Making a bootstrap see the offset charge of a loop of three Josephson junctions

Superconducting islands 1 and 2 and the ground, 0, are joined by the junctions 1–0, 1–2 and 2–0. A junction of the default area, 1, has capacitance C and Josephson energy 1, in units of e²/2C. A further capacitance C joins 1–2. H = 4(n − g)ᵀc⁻¹(n − g) + V, where c is the capacitance matrix in units of C, nⱼ = −i ∂/∂φⱼ counts Cooper pairs, with no cut-off, the offset charges are g = (0.25, 0), and
  V = −cos φ₁ − cos φ₂ − cos(φ₁ − φ₂).
Bound the ground energy E₀.

Bounds, including those on the charging energy, ε and the shift, are rounded outwards (lower ones down, upper ones up). Gaps and percentages come from the printed numbers.

Here c = [3, −2; −2, 3], so the charging energy at g = 0 is 2.4n₁² + 3.2n₁n₂ + 2.4n₂². With the offsets it is 2.4n₁² + 3.2n₁n₂ + 2.4n₂² − 1.2n₁ − 0.8n₂ + 0.15. With uⱼ = exp(iφⱼ), n − g has the same commutators as n, so squares alone can't prove more than the ground energy at g = 0. But charges are integers, which makes each of these products P nonnegative:
  n₁(n₁ − 1), n₂(n₂ − 1), (n₁ + n₂)(n₁ + n₂ − 1), (n₁ − n₂)(n₁ − n₂ − 1)

Subtracting
  0.1(n₁ + n₂)(n₁ + n₂ − 1)
leaves the charging energy 2.3n₁² + 3n₁n₂ + 2.3n₂² − 1.1n₁ − 0.7n₂ + 0.15, which is at least 0.0184 for all real n. Its offset can only raise the energy, so E₀ ≥ 0.0184 + min ε, where ε is the local energy of any exp F under 2.3n₁² + 3n₁n₂ + 2.3n₂² + V. Take
  F = 0.3 cos φ₁ + 0.3 cos φ₂ + 0.4 cos(φ₁ − φ₂)
  ∂₁F = −0.3 sin φ₁ − 0.4 sin(φ₁ − φ₂)
  ∂₂F = −0.3 sin φ₂ + 0.4 sin(φ₁ − φ₂)
  ε = −0.335 − 0.406 cos φ₁ − 0.406 cos φ₂ + 0.1035 cos 2φ₁ + 0.135 cos(φ₁ + φ₂) − 0.495 cos(φ₁ − φ₂) + 0.1035 cos 2φ₂ + 0.096 cos(2φ₁ − φ₂) + 0.096 cos(φ₁ − 2φ₂) + 0.128 cos(2φ₁ − 2φ₂)
A sum of squares proves ε ≥ −1.19, so E₀ ≥ −1.1716. On the charge states (−1, 1), (0, 0), (0, 1), (1, −1), (1, 0),
  H = [2.15, −0.5, −0.5, 0, 0; −0.5, 0.15, −0.5, −0.5, −0.5; −0.5, −0.5, 1.75, 0, −0.5; 0, −0.5, 0, 1.35, −0.5; 0, −0.5, −0.5, −0.5, 1.35],
and the vector (0.25, 1, 0.37, 0.38, 0.45) gives E₀ ≤ −0.57.

Level L imposes ⟨O†O⟩ ≥ 0 on products of up to L of V's exponentials, or up to L − 1 and one charge, and ⟨O†PO⟩ ≥ 0 on products of up to L − 1. The duals are checked exactly. The gap is the distance to the best upper bound, relative to the shift E₀(g) − E₀(0) ≈ 0.0486.

L | free moments | lower bound without P | with P | gap | seconds
1 | 20 | −1.161 | −1.159 | 7.2 | 0.03
2 | 98 | −0.88757 | −0.84935 | 0.85 | 0.4
3 | 248 | −0.8590 | −0.8115 | 0.074 | 8

A trial state with all |nⱼ| ≤ 15 gives E₀ ≤ −0.8079. At g = 0, the last bound without P and a similar trial state put E₀(0) in [−0.8590, −0.8565], so the shift lies in [0.0450, 0.0511]. At level 2 the heaviest term with P is about 0.57 O†PO, with P = (n₁ + n₂)(n₁ + n₂ − 1) and O ≈ 1 − 0.1u₁ − 0.1u₂ − 0.1u₂⁻¹ − 0.2u₁⁻¹ + 0.1u₁⁻¹u₂, rounded to tenths and without any smaller terms.

kept at level 2 (selected cases) | lower bound | part of the full gain
no P | −0.88757 | 0%
only ⟨P⟩ ≥ 0 | −0.88757 | 0%
only single islands' P | −0.87432 | 34.7%
only P = n₁(n₁ − 1) | −0.87432 | 34.7%
only P = n₂(n₂ − 1) | −0.88757 | 0%
only P = (n₁ + n₂)(n₁ + n₂ − 1) | −0.85298 | 90.5%
everything | −0.84935 | 100%

The last optimum without P has ⟨n⟩ = g, and its least ⟨P⟩ is ⟨(n₁ + n₂)(n₁ + n₂ − 1)⟩ = 0.0077, so ⟨P⟩ ≥ 0 by itself doesn't exclude it.

As the first offset varies:

g₁ | E₀, from level 2 and a trial state
0 | [−0.888, −0.856]
0.1 | [−0.886, −0.847]
0.2 | [−0.866, −0.823]
0.3 | [−0.830, −0.791]
0.4 | [−0.793, −0.763]